45 particles with the Gaussian core exp(−4r²) in a periodic 2D cell

45 identical classical particles lie in a periodic cell of area 45, which is a √3 : 2 rectangle. They and their images interact by v(r) = exp(−4r²). Enclose e₀, the least value of the energy per particle e.

Bounds, including those on the frustration, are rounded outwards (lower ones down, upper ones up). Gaps come from the printed bounds.

The edges are 6.243, 7.208, and the wave exp(2πik·x) with indices (n₁ n₂) has k² = q/155.885, where q = 4n₁² + 3n₂². Take Ewald's split v = s + w with s = v and w = 0, as this Gaussian is narrow, and let a hat denote the Fourier transform. Then e = b + ½ Σ s(r) + ½ Σ m ŵ(k). The first sum is over a particle's partners and images, averaged over particles, and the second over k ≠ 0, with m = |Σ exp(2πik·x)|²/2025. The constant is b = [ŵ(0) − w(0)]/2 = 0. Both sums are nonnegative, so e₀ ≥ 0.

A Bravais lattice fits if its reciprocal basis has integer indices with determinant ±45. The best found are:
basis | q | first three r (partners) | ½ Σ s | e, at most
(6 3) (5 −5) | 171, 175 | 1.047 (2), 1.06 (2), 1.121 (2) | 0.03019 | 0.03019
(2 −7) (5 5) | 163, 175 | 1.023 (2), 1.06 (2), 1.155 (2) | 0.03129 | 0.03129
(6 −1) (3 7) | 147, 183 | 0.971 (2), 1.083 (2), 1.209 (2) | 0.035034 | 0.03504
(1 7) (6 −3) | 151, 171 | 0.984 (2), 1.047 (2), 1.251 (2) | 0.035133 | 0.03514
None of 304 numerical descents beats the first.

Following Delsarte and Yudin, move a function g(x) = Σ g_k cos(2πk·x)/45 from the first sum to the second. Both stay nonnegative if g lies below s summed over images and g_k ≥ −ŵ(k), and the bound rises by [g₀ − g(0)]/2. Linear programs find g, and Taylor bounds on boxes prove the inequality. Gaps are relative to the 0.0302 between b and the upper bound. The relaxed (dual) optimum can give an unused wave an impossible m ≤ −0.002, and the first with k² < 5.5 is named.
q up to | waves | lower bound | gap | violated | seconds
52 | 50 | 0.0063 | 79% | m(3 3) = −0.46 | 0.2
103 | 92 | 0.02259 | 25% | m(0 6) = −0.15 | 0.6
172 | 158 | 0.02896 | 4.1% | m(6 5) = −0.14 | 0.8
343 | 318 | 0.02953 | 2.2% | m(9 3) = −0.28 | 1.7
523 | 480 | 0.02991 | 0.93% | m(5 12) = −0.096 | 3.6
784 | 720 | 0.02994 | 0.83% | m(14 1) = −0.074 | 6.4
So 0.02994 ≤ e₀ ≤ 0.03019.

Some waves of the best certificate, with m averaged over those related by symmetry (uncertified; 0 means zero within the solvers' tolerance):
indices | number | q | k | g_k | m, relaxed | m, trial
(0 1) | 2 | 3 | 0.139 | 0.254 | 0 | 0
(1 0) | 2 | 4 | 0.160 | 0.248 | 0 | 0
(1 1) | 4 | 7 | 0.212 | 0.232 | 0 | 0
(3 6) | 4 | 144 | 0.961 | 0.0012 | 0 | 0
(6 0) | 2 | 144 | 0.961 | 0.00094 | 0 | 0
(0 7) | 2 | 147 | 0.971 | 0.00065 | 0 | 0
(6 1) | 4 | 147 | 0.971 | 0.00070 | 0 | 0
(5 4) | 4 | 148 | 0.974 | 0.00098 | 0 | 0
(1 7) | 4 | 151 | 0.984 | 0.00038 | 0 | 0
(6 2) | 4 | 156 | 1.000 | 0.00025 | 0 | 0
(2 7) | 4 | 163 | 1.023 | 0 | 0.088 | 0
(6 3) | 4 | 171 | 1.047 | 0 | 0.31 | 0.50
(4 6) | 4 | 172 | 1.050 | 0 | 0.15 | 0
(5 5) | 4 | 175 | 1.060 | 0 | 0.25 | 0.50
(3 7) | 4 | 183 | 1.083 | 0 | 0.16 | 0
(0 8) | 2 | 192 | 1.110 | 0 | 0.27 | 0
(6 4) | 4 | 192 | 1.110 | 0 | 0.079 | 0
(1 8) | 4 | 196 | 1.121 | 0 | 0.15 | 0.50
(7 0) | 2 | 196 | 1.121 | 0 | 0.15 | 0
(7 1) | 4 | 199 | 1.130 | 0 | 0.11 | 0
Over all waves, and from unrounded values, the trial's ½ Σ (ŵ + g_k) m is under 1% of the gap, and its pairs' s − g is the rest.

The infinite triangular crystal has e = 0.029597. This cell provably frustrates it, by between 0.00034 and 0.00060 per particle.